Sturmian bounds for Be₂LiH₂¹²⁺ as a piece of the face-centred cubic lattice

Nuclei 1–5, of charges 3, 1, 4, 1, 4, are fixed at (0,0,1), (1,0,0), (1,2,0), (2,1,0) and (3,1,1), in units of 0.5/√2. An electron in ℝ³, at distances r₁, …, r₅ from them, has H = −½Δ − 3/r₁ − 1/r₂ − 4/r₃ − 1/r₄ − 4/r₅ in atomic units. We enclose its ground energy E.

Bounds are rounded outwards (lower ones down, upper ones up), and the ratios Mv/v up for E's lower bound and down for its upper one. Gaps and percentages of −E come from the printed bounds.

The point group is C₁, and no two sites are equivalent. The table gives the distances Rᵢⱼ, the potential of the other charges Zⱼ, and ⟨H⟩ (rounded up) in each nucleus's own 1s orbital. Distances, overlaps and matrices are shown rounded, but used unrounded.
site | to 1 | to 2 | to 3 | to 4 | to 5 | Σ Zⱼ/Rᵢⱼ | 1s energy
1 | 0 | 0.5 | 0.866 | 0.866 | 1.12 | 11.4 | −15.4
2 | 0.5 | 0 | 0.707 | 0.5 | 0.866 | 18.3 | −10.4
3 | 0.866 | 0.707 | 0 | 0.5 | 0.866 | 11.5 | −19.3
4 | 0.866 | 0.5 | 0.5 | 0 | 0.5 | 21.5 | −10.8
5 | 1.12 | 0.866 | 0.866 | 0.5 | 0 | 10.5 | −18.3
Site 3 gives E ≤ −19.3, and merging all 13 units of charge gives E ≥ −84.5.

In the inner product of −½Δ + k²/2, k/rᵢ = Σₙ Pᵢₙ/n, where Pᵢₙ projects on the n² Sturmians of shell n about site i (hydrogen orbitals, all with exponent k). So H ≥ −k²/2 exactly when K = Σ ZᵢPᵢₙ/n is at most k (Birman–Schwinger). Past shell N, replacing 1/n by 1/(N+1) raises K and gives a lower bound on E, while replacing it by 0 gives an upper bound. As Σₙ Pᵢₙ = 1, either leaves a finite matrix.

For N = 1, K ≤ 6.5 + ½Σ ZᵢPᵢ₁, and that sum's nonzero eigenvalues are those of Mᵢⱼ = S(Rᵢⱼ)Zⱼ, with the overlap S(R) = (1+kR)e^(−kR). For a positive v, the top one lies between the least and greatest (Mv)ᵢ/vᵢ (Collatz–Wielandt). At k = 8.6, S(0.5) = 0.072, S(0.707) = 0.016, S(0.866) = 0.0049 and S(1.12) = 0.00071. Here are M and a v:
M | 1 | 2 | 3 | 4 | 5 | v | Mv/v
1 | 3 | 0.072 | 0.020 | 0.005 | 0.003 | 1 | 3.100
2 | 0.216 | 1 | 0.065 | 0.072 | 0.020 | 1 | 1.373
3 | 0.015 | 0.016 | 4 | 0.072 | 0.020 | 1 | 4.123
4 | 0.015 | 0.072 | 0.288 | 1 | 0.288 | 1 | 1.662
5 | 0.002 | 0.005 | 0.020 | 0.072 | 4 | 1 | 4.099
So K ≤ 6.5 + 4.123/2 ≤ 8.6, and E ≥ −36.98.
For the upper bound, K ≥ Σ ZᵢPᵢ₁. At k = 4.6, S(0.5) = 0.331, S(0.707) = 0.164, S(0.866) = 0.093 and S(1.12) = 0.036. Here are M and a v:
M | 1 | 2 | 3 | 4 | 5 | v | Mv/v
1 | 3 | 0.331 | 0.371 | 0.093 | 0.144 | 1 | 5.060
2 | 0.993 | 1 | 0.658 | 0.331 | 0.371 | 1 | 5.741
3 | 0.278 | 0.164 | 4 | 0.331 | 0.371 | 3 | 4.739
4 | 0.278 | 0.331 | 1.323 | 1 | 1.323 | 2 | 5.274
5 | 0.108 | 0.093 | 0.371 | 0.331 | 4 | 3 | 4.658
So K reaches 4.658 ≥ 4.6, and E ≤ −10.58.

More shells, with k tuned, give these bounds in interval arithmetic.
N | functions | tail 13/(N+1) | lower | upper | gap/(−E) | time
1 | 5 | 13/2 | −36.3 | −11.0 | 122% | 20 ms
2 | 25 | 13/3 | −25.5 | −14.9 | 51% | 20 ms
3 | 70 | 13/4 | −22.3 | −18.4 | 19% | 20 ms
4 | 150 | 13/5 | −21.5 | −20.0 | 7.2% | 40 ms
6 | 455 | 13/7 | −21.07 | −20.61 | 2.2% | 0.2 s
8 | 1020 | 13/9 | −20.97 | −20.76 | 1.0% | 1.0 s
10 | 1925 | 13/11 | −20.94 | −20.81 | 0.62% | 3.7 s
From N = 6 to 10 the gap falls like N^−2.5. The upper bound passes site 3's −19.3 by N = 4. An uncertified Ritz calculation in 296 Gaussians gives −20.89.

A cut only misprices the weight beyond it. Here, uncertified, are the N = 10 trial state's weights ⟨Pᵢₙ⟩ in percent, the Gaussians' ⟨1/rᵢ⟩ = −∂E/∂Zᵢ, and the same derivative of the N = 2 lower bound.
site | n=1 | 2 | 3 | 4 | 5 | 6 | n>6 | ⟨1/rᵢ⟩ | at N=2
1 | 3.9 | 11.5 | 27.0 | 31.3 | 13.0 | 3.7 | 9.6 | 1.31 | 2.20
2 | 8.0 | 27.4 | 35.9 | 16.4 | 3.7 | 2.9 | 5.7 | 1.68 | 2.25
3 | 47.0 | 25.4 | 15.6 | 6.4 | 2.1 | 1.2 | 2.3 | 2.92 | 4.55
4 | 27.4 | 43.4 | 18.9 | 4.9 | 1.9 | 0.9 | 2.6 | 2.45 | 2.70
5 | 21.8 | 19.7 | 24.7 | 19.6 | 6.3 | 2.3 | 5.6 | 2.03 | 4.07
So ⟨−½Δ⟩ ≈ −20.89 + 3×1.31 + 1.68 + 4×2.92 + 2.45 + 4×2.03 ≈ 7.0. Cutting only some sites from 6 shells to 2 drops the lower bound from −21.07 to −22.29 for {1} (5.9% of −E), −22.29 for {5} (5.9%), −21.70 for {3} (3.0%), −21.27 for {2} (0.96%) and −21.16 for {4} (0.43%).

Changing the charge of {2}, at N = 6:
charge | E
0.25 | [−19.85, −19.39]
0.5 | [−20.25, −19.79]
0.75 | [−20.65, −20.20]
1 | [−21.07, −20.61]
1.25 | [−21.49, −21.04]
1.5 | [−21.92, −21.49]
E is concave in it, with slope −⟨1/r₂⟩. So the chords from 1 to 0.25 and 1.5 prove 1.0 ≤ ⟨1/r₂⟩ ≤ 2.62.